Finite-size gap criteria for a 5-state chain with a matrix-product ground state

On an infinite chain with the states |0⟩, |1⟩, |2⟩, |3⟩, |4⟩, Ω has amplitudes ⋯A(s₁)A(s₂)⋯, where
A(0) = [[0,0,1], [1,0,0], [0,−1,0]]
A(1) = [[0,1,0], [0,0,−1], [−1,0,0]]
A(2) = [[0,2,0], [0,0,1], [−2,0,0]]
A(3) = [[2,0,0], [0,2,0], [0,0,−1]]
A(4) = [[0,0,1], [2,0,0], [0,2,0]]
In H = Σhᵢ, each h projects 2 adjacent sites on the kernel of their density matrix in Ω. Bound the bulk gap Δ.

All bounds are rounded outwards (lower ones down, upper ones up). The percentage width comes from the printed bounds, as does the percentage after “at least”, which is rounded down.

The entries of A(s₁)A(s₂) give the 2-site states that occur in Ω:
(1,1): −|01⟩ − 2|02⟩ + |10⟩ + 2|14⟩ + 2|20⟩ + 4|24⟩ + 4|33⟩ − |41⟩ − 2|42⟩
(1,2): −|00⟩ + 2|04⟩ + 2|13⟩ + 4|23⟩ + 2|31⟩ + 4|32⟩ − |40⟩ + 2|44⟩
(1,3): −|03⟩ − |11⟩ + |12⟩ − 2|21⟩ + 2|22⟩ + 2|30⟩ + 2|34⟩ − |43⟩
(2,1): 2|03⟩ + |11⟩ + 2|12⟩ − |21⟩ − 2|22⟩ + 2|30⟩ + 4|34⟩ + 4|43⟩
(2,2): |01⟩ + 2|02⟩ + |10⟩ − 2|14⟩ − |20⟩ + 2|24⟩ + 4|33⟩ + 2|41⟩ + 4|42⟩
(2,3): |00⟩ + |04⟩ + |13⟩ − |23⟩ − 2|31⟩ + 2|32⟩ + 2|40⟩ + 2|44⟩
(3,1): −|00⟩ − 2|04⟩ − 2|13⟩ − 4|23⟩ + |31⟩ + 2|32⟩ + 2|40⟩ + 4|44⟩
(3,2): −2|03⟩ − |11⟩ − 2|12⟩ − 2|21⟩ − 4|22⟩ + |30⟩ − 2|34⟩ + 4|43⟩
(3,3): |01⟩ − |02⟩ − |10⟩ − |14⟩ − 2|20⟩ − 2|24⟩ + |33⟩ − 2|41⟩ + 2|42⟩
They span 9 of 25 dimensions. Products of length 2 span all 3×3 matrices and 3 sites have exactly 9 zero-energy states. So on any longer stretch those differ only by their end indices, and Ω is the infinite chain's only one. The range of h is the orthogonal complement, spanned by these vectors:
|04⟩ − |13⟩; |00⟩ − |04⟩ − |13⟩ + |23⟩ − |31⟩ − |40⟩ + |44⟩; |00⟩ + |04⟩ + |13⟩ − |23⟩ + |31⟩ − |32⟩ − |40⟩ + |44⟩; 2|00⟩ − |04⟩ − |23⟩ + 2|32⟩ − 2|40⟩ − |44⟩; 3|00⟩ + |23⟩ + 3|31⟩ − |32⟩ + 3|40⟩
|01⟩ + |02⟩ + |20⟩ − |41⟩; |02⟩ − |24⟩ + |33⟩ − |42⟩; 2|01⟩ − |02⟩ − |10⟩ + |20⟩ + |41⟩; |01⟩ + |02⟩ + 2|10⟩ − |20⟩ − |41⟩ − |42⟩; |01⟩ + |02⟩ − |10⟩ + |14⟩ − 2|20⟩ + |24⟩ − |42⟩; 2|10⟩ + 2|14⟩ − |24⟩ + |42⟩
|03⟩ − |11⟩ − |21⟩ − |30⟩; |12⟩ + |22⟩ − |34⟩ + |43⟩; |03⟩ − 2|11⟩ − |12⟩ + 2|21⟩ + 2|30⟩; |03⟩ + 2|12⟩ − |22⟩ + 2|30⟩ − 2|34⟩ − |43⟩; 2|03⟩ + |11⟩ − 3|12⟩ − |21⟩ + |22⟩ + |30⟩

H² is H plus anticommutators, and only those of overlapping terms can be negative. Projectors obey {h₁,h₂} ≥ −c(h₁ + h₂), where c² is the largest eigenvalue x < 1 of h₁h₂. Its distinct blocks with such an x above 0:
On the 41 states connected to |000⟩ h₁ and h₂ have ranks 26 and 26; x = 0.736
On the 42 states connected to |001⟩ h₁ and h₂ have ranks 27 and 27; x = 0.748
On the 42 states connected to |003⟩ h₁ and h₂ have ranks 27 and 27; x = 0.744
So c ≤ 0.865: H² ≥ (1 − 2c)H has coefficient −0.73 and fails.

Finite-size criteria. Let εₘ be the least nonzero level of m consecutive terms. Here ε₃ ≥ 0.1417, so for weights wⱼ the translates of (Σwⱼhⱼ)² sum to at least ε₃(Σwⱼ)²H/3, by Cauchy–Schwarz. That sum counts the products of terms n apart with weight qₙ = Σwⱼwⱼ₊ₙ. Compared with q₁H², it lacks only products of commuting terms, which are ≥ 0, and h² = h bounds its excess.
Knabe's flat weights: w = (1, 1, 1), q = (3, 2, 1), so 2H² + H ≥ (3²/3)·0.1417H, which is empty unless ε₃ > 1/3.
Gosset and Mozgunov's j(m + 1 − j): w = (3, 4, 3), q = (34, 24, 9), so 24H² + 10H ≥ (10²/3)·0.1417H, which is empty unless ε₃ > 3/10.

The transfer map E(X) = ΣA(s)XA(s)ᵀ is [[4,5,2], [5,4,2], [5,5,1]] on X₁₁,X₂₂,X₃₃ and [[4,1,3], [3,−2,−1], [−5,1,−2]] on X₁₂,X₂₃,X₃₁ (likewise transposed). From (x + 1)²(x − 2)²(x − 11)(x² + 2x + 5)² = 0 its top eigenvalue is λ = 11, with left eigenvector L = diag(5, 5, 2) and right R = diag(1, 1, 1). The next in modulus is 2.24e^(±0.65πi), so the correlation length is 0.628.

One site has density matrix [[12,0,0,0,11], [0,12,9,0,0], [0,9,33,0,0], [0,0,0,42,0], [11,0,0,0,33]]/132. A single mode Σₓe^(ikx)(Oₓ − ⟨O⟩)Ω is orthogonal to Ω, so Δ is at most its energy f/S, where f and S are the Fourier sums over all x of ⟨O₀†HOₓ⟩ and of the connected Cₓ = ⟨O₀†Oₓ⟩. The 9 best distinct bounds from the |s⟩⟨t|, with k the best multiple of π/2 or π/3 for each O:
O | ⟨O⟩ | C₀, C₁, C₂ | f | k | S | Δ ≤
|2⟩⟨0| | 0 | 1/11, −13/726, 59/15972 | 0.09595 − 0.01816 cos k | π | 0.1355 | 0.843
|2⟩⟨1| | 3/44 | 167/1936, −25/1936, 25/21296 | 0.09483 − 0.01005 cos k | π | 111/968 | 0.915
|2⟩⟨3| | 0 | 7/22, 9/242, 47/3993 | 0.3094 + 0.02465 cos k | 0 | 0.4143 | 0.807
|3⟩⟨0| | 0 | 1/11, 1/242, −4/1331 | 0.0750 + 0.0113 cos k | 2π/3 | 0.0907 | 0.765
|3⟩⟨1| | 0 | 1/11, 1/242, −10/3993 | 0.0747 + 0.0115 cos k | 2π/3 | 0.0894 | 0.772
|3⟩⟨2| | 0 | 1/4, 9/242, 47/3993 | 0.1996 + 0.01376 cos k | 0 | 0.3461 | 0.617
|3⟩⟨4| | 0 | 1/4, 9/242, 15/1331 | 0.199 + 0.00970 cos k | 0 | 461/1332 | 0.604
|4⟩⟨1| | 0 | 1/11, −13/726, 5/15972 | 0.095517 − 0.021154 cos k | π | 0.12684 | 0.920
|4⟩⟨3| | 0 | 7/22, 9/242, 15/1331 | 0.3130 + 0.02296 cos k | 0 | 0.4143 | 0.811
Optimizing a plane wave of one tensor B that replaces the A's on 1, 2, 3 sites (36, 180, 900 parameters, 5 s) gives Δ ≤ 0.220, 0.210, 0.208 at k = 0.

The lower bounds from each length follow, but no length makes a finite-size criterion positive. A semidefinite program also finds a γ for which H² − γH splits into positive m-term pieces and positive distant products, so Δ ≥ γ.
m | largest matrix | εₘ ≥ | unknowns in the program | γ | seconds
2 | 42 | 0.1351 | 51 | fails (≈ −0.21) | 0.06
3 | 209 | 0.1417 | 2301 | 0.168 | 6

So 0.168 ≤ Δ ≤ 0.208, a width of 19% of the upper bound. The level ε₃ ≤ 0.1418, with 11, 51, 38% of its energy on successive terms, lies at least 15% below Δ: the ends put it inside the bulk gap.